The one-dimensional soft-Coulomb model of [He–He–H]⁺

Four electrons on a continuous line repel by w(r) = 1/√(r² + 1), in atomic units. Fixed nuclei of charges 2, 2 and 1 at x = −4, 0 and 4 attract each with v(x) = −2/√((x + 4)² + 1) − 2/√(x² + 1) − 1/√((x − 4)² + 1). E is the lowest singlet. Nuclear repulsion is not included.

Bounds, including those on v, orbital energies and Onsager's cost, are rounded outwards (lower ones down, upper ones up). Gaps and the percentage recovered come from the printed numbers.

Cutting the line at ±12 with Neumann conditions can only lower E, and v ≥ −0.477 outside. With one, two, three or four electrons out there, their repulsion dropped and the rest bounded as below, the energy is at least −5.375 − 0.477 = −5.852, −4.110 − 2 × 0.477 = −5.064, −2.264 − 3 × 0.477 = −3.695 or −4 × 0.477 = −1.908. So a lower bound for |x| < 12 holds on the whole line, up to −5.852.

At the nuclei, v(−4) = −2 − 2/√17 − 1/√65 = −2.609, v(0) = −2/√17 − 2 − 1/√17 = −2.728 and v(4) = −2/√65 − 2/√17 − 1 = −1.733. Inside the cuts, orbitals 1 to 6 have energies of at least −2.264, −2.111, −1.621, −1.432, −1.190, −0.933. Dropping w gives E ≥ −2 × 2.264 − 2 × 2.111 = −8.750.

Onsager: w is positive definite, so the four electrons with countercharges 1.4, 1.4 and 0.6 at −4, 0 and 4 have energy ≥ 0, self-terms included. In place of their repulsion, v becomes −0.6/√((x + 4)² + 1) − 0.6/√(x² + 1) − 0.4/√((x − 4)² + 1), at a cost of ½(4 + 1.4² + 1.4² + 0.6²)w(0) + 2.8w(4) + 0.84w(8) ≤ 4.924. The new levels inside the cuts give E ≥ −2 × 0.659 − 2 × 0.538 − 4.924 = −7.318, recovering 58% of w's effect (about 2.49).

A preliminary trial state gives E ≤ −6.25. Bazley's inequality w ≥ P[P(w + c)⁻¹P]⁻¹P − c holds for any projection P and shift c > 0. If P keeps the orbital products with energy under the cutoff −6.25 + 6c, all others stay at or above −6.25, and a finite matrix gives the bound. Projected singly, the pairs in the orbitals (1,1,2,2), even or odd under exchange, would trade means for harmonic means:
pair | number | ⟨w⟩ | 1/⟨1/(w + 0.02)⟩ − 0.02
(1,1) even | 1 | 0.644 | 0.520
(1,2) odd | 3 | 0.409 − 0.114 ≈ 0.295 | 0.266
(1,2) even | 1 | 0.409 + 0.114 ≈ 0.523 | 0.388
(2,2) even | 1 | 0.622 | 0.457
First order is about −8.750 + 0.644 + 3 × 0.295 + 0.523 + 0.622 ≈ −6.076. The cutoff −6.13 keeps 127 singlets and gives −6.272. The best trial state's main configurations in the first eight orbitals have these uncertified weights.
orbitals | energy | in that matrix's lowest state | in the best trial state
(1,1,2,2) | −2 × 2.264 − 2 × 2.111 = −8.750 | 0.5968 | 0.5806
(1,1,2,4) | −2 × 2.264 − 2.111 − 1.432 = −8.071 | 0.1433 | 0.1492
(1,2,2,3) | −2.264 − 2 × 2.111 − 1.621 = −8.107 | 0.1413 | 0.1397
(1,2,2,4) | −2.264 − 2 × 2.111 − 1.432 = −7.918 | 0.0564 | 0.0590
(1,1,2,3) | −2 × 2.264 − 2.111 − 1.621 = −8.260 | 0.0255 | 0.0286
(1,1,2,6) | −2 × 2.264 − 2.111 − 0.933 = −7.572 | 0.0088 | 0.0095
(1,2,2,5) | −2.264 − 2 × 2.111 − 1.190 = −7.676 | 0.0066 | 0.0066
all others | – | 0.0213 | 0.0268

Rayleigh–Ritz with walls at ±12 gives upper bounds, and gaps are relative to w's effect, 2.49.
c | cutoff | Neumann states | lower | upper | gap | time
0.02 | −6.13 | 127 | −6.272 | −6.252 | 0.80% | 0.14 s
0.15 | −5.35 | 351 | −6.2621 | −6.2547 | 0.30% | 0.24 s
0.3 | −4.45 | 879 | −6.2587 | −6.2555 | 0.13% | 0.67 s
With fewer states, Neumann cuts at ±6 give −6.335 inside but only −6.779 outside, and walls there give −6.170. Neumann cuts at ±8 give −6.263 inside and −6.193 outside, and walls there give −6.253. Altogether −6.2587 ≤ E ≤ −6.2555.

Moving the three nuclei gives:
spacings | nuclear repulsion | that plus E
3, 3 | 6w(3) + 2w(6) = 2.2262 | [−4.6254, −4.6222]
3.5, 3.5 | 6w(3.5) + 2w(7) = 1.9312 | [−4.5911, −4.5858]
4, 4 | 6w(4) + 2w(8) = 1.70328 | [−4.5555, −4.5522]
4.5, 4.5 | 6w(4.5) + 2w(9) = 1.5224 | [−4.5313, −4.5252]
5.5, 5.5 | 6w(5.5) + 2w(11) = 1.2544 | [−4.5044, −4.4949]
The total rises at each step outwards.